The occupation of 5a″ in SSO from energy bounds alone

SSO lies in the yz plane, with z pointing from S′ to O and S on the +y side. It has S–S′ = 1.92 Å, S′–O = 1.48 Å and ∠SS′O = 118°. Ĥ is the Coulomb Hamiltonian of 18 electrons (22 more are frozen) in 11 orbitals: 10a′² 11a′² 12a′² 13a′² 14a′² 3a″² 15a′² 4a″² 16a′² of Hartree–Fock (RHF) in cc-pVDZ, and the lowest 2 of the 3 virtual combinations closest to the STO-3G space. Its rounded integrals define a finite-basis problem, not the continuum one. Energies are in mEh, with totals counted from E(RHF) = −869.845 Eh. The Fock levels are 10a′ −1426 (68% on O), 11a′ −1079 (48% on S), 12a′ −821 (38% on S), 13a′ −632 (53% on O), 14a′ −629 (44% on O), 3a″ −601, 15a′ −453 (45% on O), 4a″ −407 (64% on S), 16a′ −400 (87% on S), 5a″ 29 (48% on S′) and 17a′ 277 (50% on S). Percentages are uncertified weights of orbitals on atoms and, below, of vectors in excitations i → a of the RHF determinant (only the largest are listed).

ψ is the lowest of 642 ¹A′ states (in Cs), and A is the occupation of 5a″, the number of electrons in that orbital. Operators are projected on these states. Enclose ⟨A⟩ in ψ from the concavity of the lowest energy of Ĥ + λA, using a sharp floor under the second level and these trial states, found anew at each λ in fixed orbitals: Ritz vectors in the Hartree–Fock determinant's Krylov spaces. Bounds are rounded outwards. Widths are taken from the printed bounds; other table entries, intermediate steps and diagnostics use unrounded values.

As exceptions, the worked example's bounds on ⟨A⟩, its δ, each λ* and ratios quoted in the text come from the printed numbers. The Ritz bound U is rounded up, and Temple's L down.

The RHF value is 0. A's spectrum lies between A₋ = 0 and A₊ = 2. With ψ as a trial state, the lowest ¹A′ level of Ĥ + λA obeys E₀(λ) ≤ E₀(0) + λ⟨A⟩. So ⟨A⟩ is enclosed by a Ritz bound U ≥ E₀(0) and Temple's L = E − σ²/(β − E) ≤ E₀(±λ), where E and σ are a trial state's mean energy and spread. β is the second level (at λ = 0, 74% 4a″ → 5a″) rounded down, and is proved by an untimed Cholesky factorization after lifting the lowest state. λ is in mEh.

Krylov 6 (6 functions) has U = −72.16. At λ = 100, L = −63.199 − 15.891²/(241 + 63.199) ≈ −64.03, so ⟨A⟩ ≥ (−64.03 + 72.16)/100 ≈ 0.08. At λ = −50, L = −78.447 − 31.892²/(101 + 78.447) ≈ −84.12, so ⟨A⟩ ≤ (−72.16 + 84.12)/50 ≈ 0.24.
λ | E | σ | β | L | ⟨A⟩
−200 | −116.66 | 97.8 | −147 | none | –
−100 | −86.82 | 44.3 | 16 | −105.90 | ≤ 0.34
−50 | −78.45 | 31.9 | 101 | −84.12 | ≤ 0.24
−20 | −74.48 | 26.8 | 132 | −77.97 | ≤ 0.30
−10 | −73.29 | 25.4 | 142 | −76.30 | ≤ 0.42
0 | −72.16 | 24.1 | 152 | −74.76 | –
20 | −70.05 | 21.9 | 171 | −72.04 | ≥ 0.00
50 | −67.22 | 19.1 | 199 | −68.60 | ≥ 0.07
100 | −63.20 | 15.9 | 241 | −64.03 | ≥ 0.08
200 | −56.98 | 12.3 | 291 | −57.42 | ≥ 0.07
500 | −45.69 | 9.45 | 303 | −45.95 | ≥ 0.05

Summed over excited states, the uncertified curvature −E₀″(0) is χ = 2×0.0666²/225 (74% 4a″ → 5a″) + 2×0.199²/318 (42% 3a″ → 5a″) + 2×0.105²/474 (28% 4a″² → 5a″²) + 2×0.123²/851 (21% 3a″² → 5a″²) + … ≈ 0.000672. If the uncertainty δ = U − L(0) = 2.60 and χ stayed constant, ±λ would give a width of 2δ/λ + χλ, which is least, 0.12, at λ* = √(5.20/0.000672) ≈ 88. Of the actual 0.16, rounding aside, about 59% comes from the errors of L, 29% from curvature and the rest from the error of U. Upper bounds E cannot replace L: doing so at λ = ±20 would claim [0.1055, 0.1161], and miss the true 0.1187.

For each trial space, trying round λ in a range set by λ*, the excitation gap and A's spread, and with the width in units of 0.119, the distance from RHF's 0 to the uncertified true 0.119:
trial | dimension | ms each | δ | λ* | best λ tried | lower | upper | width
RHF | 1 | <0.1 | 520 | 1200 | 1000, −50 | A₋ | A₊ | 17
Krylov 2 | 2 | 0.8 | 86 | 510 | 1000, −50 | 0.0 | A₊ | 17
Krylov 4 | 4 | 1 | 12 | 190 | 200, −50 | 0.05 | 0.54 | 4.1
Krylov 6 | 6 | 2 | 2.6 | 88 | 100, −50 | 0.08 | 0.24 | 1.3
Krylov 8 | 8 | 2 | 0.66 | 44 | 50, −20 | 0.097 | 0.173 | 0.64
Krylov 12 | 12 | 3 | 0.023 | 8.3 | ±10 | 0.113 | 0.125 | 0.10
Krylov 16 | 16 | 4 | 0.0013 | 2.0 | ±2 | 0.1173 | 0.1201 | 0.024

From Krylov 6 to Krylov 16, δ shrinks 2000-fold and the width 57-fold. The largest changes of occupation from RHF are 3a″ −0.030, 15a′ −0.025, 4a″ −0.084, 5a″ +0.119 and 17a′ +0.046 (uncertified).

Varying S′–O, with new orbitals but λ kept near its best value above, Krylov 16 gives:
S′–O | RHF value | β − U | δ | λ | lower | upper
1.30 Å | 0 | 245 | 0.00037 | ±1 | 0.0872 | 0.0885
1.48 Å | 0 | 225 | 0.0013 | ±2 | 0.1173 | 0.1201
1.70 Å | 0 | 185 | 0.0043 | ±2 | 0.1612 | 0.1678
2.00 Å | 0 | 94 | 0.019 | 5, −2 | 0.333 | 0.361
2.40 Å | 0 | 48 | 3.8 | ±10 | 0.49 | 1.31

So ⟨A⟩ rises at each step from 1.30 Å to 2.40 Å.